Density-matrix bounds for H₂BNHNHBH₂ as it twists about B1–N1, (6e, 6o)

The model geometry is planar C2h, with these bond lengths in Å: B1–N1, B2–N2 1.37; N1–N2 1.40; B1–H1, B2–H5 1.17; B1–H2, B2–H6 1.17; N1–H3, N2–H4 1.01. Angles: N2–N1–B1 126°, H3–N1–B1 124°, H1–B1–N1 118°, H2–B1–N1 119°. Dihedrals: B2–N2–N1–B1 180°, N2–N1–B1–H1 180°. From there the two halves turn rigidly about B1–N1, until the dihedral H1–B1–N1–N2 is θ = 180°, 160°, 140°, 125°, 110°, 100° and 90°. At each point H is the Coulomb Hamiltonian of 6 electrons in the 6 natural orbitals of a singlet CASSCF/6-31G solution, with 12 inner orbitals kept full. This finite model is defined by its integrals in double precision, and its lower bounds say nothing about the continuum.

Orbitals at 180° (main atomic weights):
1: σ(B1–N1, B1–H2); H2 1s 29%, B1 2s 21%, B1 2p 20%
2: σ(B1–N1, B1–H2); B1 2p 38%, N1 2p 28%, H2 1s 21%
3: π(B1–N1); N1 2p 77%, B1 2p 21%
4: π*(B1–N1); B1 2p 62%, N1 2p 19%, non-valence 18%
5: σ*(B1–N1, B1–H2); B1 2s 42%, B1 2p 18%, H2 1s 17%
6: σ*(B1–N1, B1–H2); B1 2p 50%, H2 1s 31%

E(θ) is H's lowest singlet eigenvalue, in millihartree (mEh) from −161.706 hartree. The correlation energy will mean its depth below the restricted Hartree–Fock solution of H that is reached from Φ, the closed-shell determinant of these orbitals with most weight in that state. How do the lower bounds hold up along this path, and do MP2 or coupled cluster fall below them?

Energy bounds are rounded outwards (lower ones down, upper ones up), and MP2, CCSD and CCSD(T) energies towards E. The bounds' gaps, and the percentages that follow, come from the printed numbers.

⟨H⟩ is linear in the one- and two-electron density matrices (the moments), so its minimum under conditions that every state obeys is a lower bound, here certified in interval arithmetic. The minimizing moments are called the optimum. With annihilators a, occupations n = a†a and their total N, ⟨B†B⟩ ≥ 0 for any linear combination B of monomials aa (D), a†a† (Q) or a†a (G). For aaa (T1) or a†aa (T2), the three-electron terms cancel in ⟨B†B + BB†⟩ ≥ 0. The moments are spin-invariant, and obey the sum rules ⟨X(N − 6)⟩ = ⟨XS_z⟩ = 0 for X = 1 or a†a.

Full CI gives the trial state Ψ, which is numerically exact, so the gaps below are the lower bounds' own slack.
θ | natural occupations | weight of Φ | correlation energy | E ≤
180° | 1.99 1.98 1.97 0.03 0.02 0.01 | 0.97 | 59.2 | −59.235
160° | 1.99 1.98 1.97 0.03 0.02 0.01 | 0.97 | 58.9 | −52.565
140° | 1.99 1.98 1.97 0.03 0.02 0.01 | 0.97 | 57.9 | −33.289
125° | 1.99 1.98 1.97 0.03 0.02 0.01 | 0.97 | 56.0 | −12.246
110° | 1.99 1.98 1.98 0.02 0.02 0.01 | 0.97 | 52.4 | 10.892
100° | 1.99 1.98 1.98 0.02 0.01 0.01 | 0.98 | 49.2 | 23.534
90° | 1.99 1.99 1.98 0.02 0.01 0.01 | 0.98 | 47.5 | 28.697

Lower bounds, with each gap as a share of the correlation energy:
θ | DQ | DQG | DQG+T1 | DQG+T1+T2
180° | −172.6 (191%) | −61.96 (4.6%) | −59.835 (1.0%) | −59.321 (0.15%)
160° | −165.4 (192%) | −55.31 (4.7%) | −53.167 (1.0%) | −52.651 (0.15%)
140° | −144.3 (192%) | −36.04 (4.8%) | −33.889 (1.0%) | −33.374 (0.15%)
125° | −120.5 (193%) | −14.85 (4.7%) | −12.818 (1.0%) | −12.329 (0.15%)
110° | −91.2 (195%) | 8.77 (4.0%) | 10.414 (0.91%) | 10.818 (0.14%)
100° | −72.0 (194%) | 21.806 (3.5%) | 23.146 (0.79%) | 23.473 (0.12%)
90° | −62.9 (193%) | 26.883 (3.8%) | 28.328 (0.78%) | 28.643 (0.11%)
mean seconds | 0.1 | 0.3 | 0.5 | 2.5

Next is the DQG optimum, uncertified. An eigenvalue is the least value of a condition's mean square over B with coefficients of norm 1 (– if above −10⁻⁵).
θ | DQG gap | largest difference from Ψ's occupations | T1 eigenvalue | T2 eigenvalue | gap closed by T1
180° | 2.725 | 0.0025 | −0.0029 | −0.0035 | 78%
160° | 2.745 | 0.0026 | −0.0029 | −0.0035 | 78%
140° | 2.751 | 0.0026 | −0.0029 | −0.0036 | 78%
125° | 2.604 | 0.0024 | −0.0028 | −0.0036 | 78%
110° | 2.122 | 0.0020 | −0.0023 | −0.0033 | 77%
100° | 1.728 | 0.0016 | −0.0019 | −0.0028 | 78%
90° | 1.814 | 0.0015 | −0.0018 | −0.0028 | 80%

At 180°, Ψ has the leading weights |222000⟩ 0.968, |220200⟩ 0.011, |211110⟩ 0.0040 (digits are occupations of that point's natural orbitals, in order). The DQG optimum violates T1, for example on orbitals 1 [σ(B1–N1, B1–H2)], 3 [π(B1–N1)] and 4 [π*(B1–N1)]. Take B₁ = a₄↑a₁↓a₁↑ and B₂ = a₄↑a₃↓a₃↑ (braces are anticommutators).
rounded mean of | Ψ | DQG
{B₁†, B₁} = n₁↑n₁↓n₄↑ + (1−n₁↑)(1−n₁↓)(1−n₄↑) = 1 − n₁↑ − n₁↓ − n₄↑ + n₁↑n₁↓ + n₁↑n₄↑ + n₁↓n₄↑ | 0.0177 | 0.0164
{B₂†, B₂} = n₃↑n₃↓n₄↑ + (1−n₃↑)(1−n₃↓)(1−n₄↑) | 0.0004 | −0.0002
{B₁†, B₂} = [n₄↑ + (1−n₄↑)]a†₁↑a†₁↓a₃↓a₃↑ = a†₁↑a†₁↓a₃↓a₃↑ | 0.0016 | 0.0030
The last column's −0.0002 for B₂ is already impossible, and the cross term makes it worse. For B = B₁ − 4B₂, ⟨B†B + BB†⟩ = 0.0164 − 16×0.0002 − 8×0.0030 = −0.0108, against 0.0113 in Ψ. Alone, this 2×2 block gives E ≥ −61.92, closing 1.5% of the gap.

That optimum also violates T2, for example on orbitals 1 [σ(B1–N1, B1–H2)], 3 [π(B1–N1)], 4 [π*(B1–N1)] and 5 [σ*(B1–N1, B1–H2)]. Take B₁ = a†₁↓a₃↓a₃↑ and B₂ = a†₅↑a₄↑a₃↑.
rounded mean of | Ψ | DQG
{B₁†, B₁} = (1−n₁↓)n₃↑n₃↓ + n₁↓(1−n₃↑)(1−n₃↓) = n₁↓ − n₁↓n₃↑ − n₁↓n₃↓ + n₃↑n₃↓ | 0.0172 | 0.0154
{B₂†, B₂} = n₃↑n₄↑(1−n₅↑) + (1−n₃↑)(1−n₄↑)n₅↑ | 0.0011 | 0.0012
{B₁†, B₂} = [n₃↑ + (1−n₃↑)]a†₃↓a†₅↑a₄↑a₁↓ = a†₃↓a†₅↑a₄↑a₁↓ | 0.0028 | 0.0050
In the last column the cross term's size exceeds the Cauchy–Schwarz limit √(0.0154×0.0012) = 0.0043. For B = B₁ − 3B₂, ⟨B†B + BB†⟩ = 0.0154 + 9×0.0012 − 6×0.0050 = −0.0038, against 0.0103 in Ψ. Alone, this 2×2 block gives E ≥ −61.94, closing 0.7% of the gap.

At 140°, where the DQG gap is largest in mEh, Ψ has the leading weights |222000⟩ 0.969, |220200⟩ 0.010, |112011⟩ 0.0043. The DQG optimum violates T1, for example on orbitals 1 [σ(B1–N1, B1–H2)], 3 [π(B1–N1)] and 4 [π*(B1–N1)]. Take B₁ = a₄↑a₁↓a₁↑ and B₂ = a₄↑a₃↓a₃↑.
rounded mean of | Ψ | DQG
{B₁†, B₁} = n₁↑n₁↓n₄↑ + (1−n₁↑)(1−n₁↓)(1−n₄↑) = 1 − n₁↑ − n₁↓ − n₄↑ + n₁↑n₁↓ + n₁↑n₄↑ + n₁↓n₄↑ | 0.0160 | 0.0151
{B₂†, B₂} = n₃↑n₃↓n₄↑ + (1−n₃↑)(1−n₃↓)(1−n₄↑) | 0.0005 | −0.0002
{B₁†, B₂} = [n₄↑ + (1−n₄↑)]a†₁↑a†₁↓a₃↓a₃↑ = a†₁↑a†₁↓a₃↓a₃↑ | 0.0018 | 0.0032
The last column's −0.0002 for B₂ is already impossible, and the cross term makes it worse. For B = B₁ − 3B₂, ⟨B†B + BB†⟩ = 0.0151 − 9×0.0002 − 6×0.0032 = −0.0059, against 0.0097 in Ψ. Alone, this 2×2 block gives E ≥ −36.01, closing 1.1% of the gap.

That optimum also violates T2, for example on orbitals 3 [π(B1–N1)], 4 [π*(B1–N1)] and 5 [σ*(B1–N1, B1–H2)]. Take B₁ = a†₄↓a₅↑a₃↑ and B₂ = a†₅↓a₄↑a₃↑.
rounded mean of | Ψ | DQG
{B₁†, B₁} = n₃↑(1−n₄↓)n₅↑ + (1−n₃↑)n₄↓(1−n₅↑) = n₄↓ − n₃↑n₄↓ + n₃↑n₅↑ − n₄↓n₅↑ | 0.0166 | 0.0143
{B₂†, B₂} = n₃↑n₄↑(1−n₅↓) + (1−n₃↑)(1−n₄↑)n₅↓ | 0.0008 | −0.0001
{B₁†, B₂} = −[n₃↑ + (1−n₃↑)]a†₅↑a†₅↓a₄↓a₄↑ = −a†₅↑a†₅↓a₄↓a₄↑ | −0.0019 | −0.0026
The last column's −0.0001 for B₂ is already impossible, and the cross term makes it worse. For B = B₁ + 4B₂, ⟨B†B + BB†⟩ = 0.0143 − 16×0.0001 − 8×0.0026 = −0.0081, against 0.0142 in Ψ. Alone, this 2×2 block gains next to nothing.

At 90°, Ψ has the leading weights |222000⟩ 0.978, |121101⟩ 0.0034, |220200⟩ 0.0032. The DQG optimum violates T1, for example on orbitals 1 [σ(B1–N1, B1–H2)], 3 [σ(B1–H2)], 4 [σ*(B1–H2)] and 5 [σ*(B1–N1)]. Take B₁ = a₅↑a₃↑a₁↑ and B₂ = a₄↑a₃↑a₁↑.
rounded mean of | Ψ | DQG
{B₁†, B₁} = n₁↑n₃↑n₅↑ + (1−n₁↑)(1−n₃↑)(1−n₅↑) = 1 − n₁↑ − n₃↑ − n₅↑ + n₁↑n₃↑ + n₁↑n₅↑ + n₃↑n₅↑ | 0.0045 | 0.0040
{B₂†, B₂} = n₁↑n₃↑n₄↑ + (1−n₁↑)(1−n₃↑)(1−n₄↑) | 0.0012 | 0.0002
{B₁†, B₂} = [n₁↑n₃↑ − (1−n₁↑)(1−n₃↑)]a†₅↑a₄↑ = −(1 − n₁↑ − n₃↑)a†₅↑a₄↑ | −0.0017 | −0.0019
In the last column the cross term's size exceeds the Cauchy–Schwarz limit √(0.0040×0.0002) = 0.0009. For B = B₁ + 2B₂, ⟨B†B + BB†⟩ = 0.0040 + 4×0.0002 − 4×0.0019 = −0.0028, against 0.0025 in Ψ. Alone, this 2×2 block, the better of two tried, gives E ≥ 26.922, closing 2.1% of the gap.

MP2, CCSD (iterated from the CISD amplitudes) and CCSD(T) are floating-point values for the same H, on the restricted Hartree–Fock solution that Φ relaxes to.
θ | HOMO–LUMO gap (hartree) | MP2 | CCSD | CCSD(T)
180° | 0.90 | −45.9 | −58.98 | −59.135
160° | 0.89 | −39.3 | −52.31 | −52.466
140° | 0.89 | −20.1 | −33.04 | −33.193
125° | 0.91 | 0.6 | −12.03 | −12.160
110° | 1.01 | 22.8 | 11.046 | 10.957
100° | 1.15 | 34.7 | 23.640 | 23.584
90° | 1.14 | 39.5 | 28.788 | 28.739
All the values shown lie above the upper bounds, and so above E.

One point's lower bound and another's upper bound enclose E(90°) − E(180°), which the trial energies put at 87.932.
conditions | at least | at most | width over that
DQG | 26.883 − (−59.235) = 86.118 | 28.697 − (−61.96) = 90.657 | 5.2%
DQG+T1 | 28.328 − (−59.235) = 87.563 | 28.697 − (−59.835) = 88.532 | 1.1%
DQG+T1+T2 | 28.643 − (−59.235) = 87.878 | 28.697 − (−59.321) = 88.018 | 0.16%
DQG proves that 180° is the lowest of these points in this orbital space, whereas DQ cannot rule out 160°, 140°, 125°, 110°, 100° or 90°.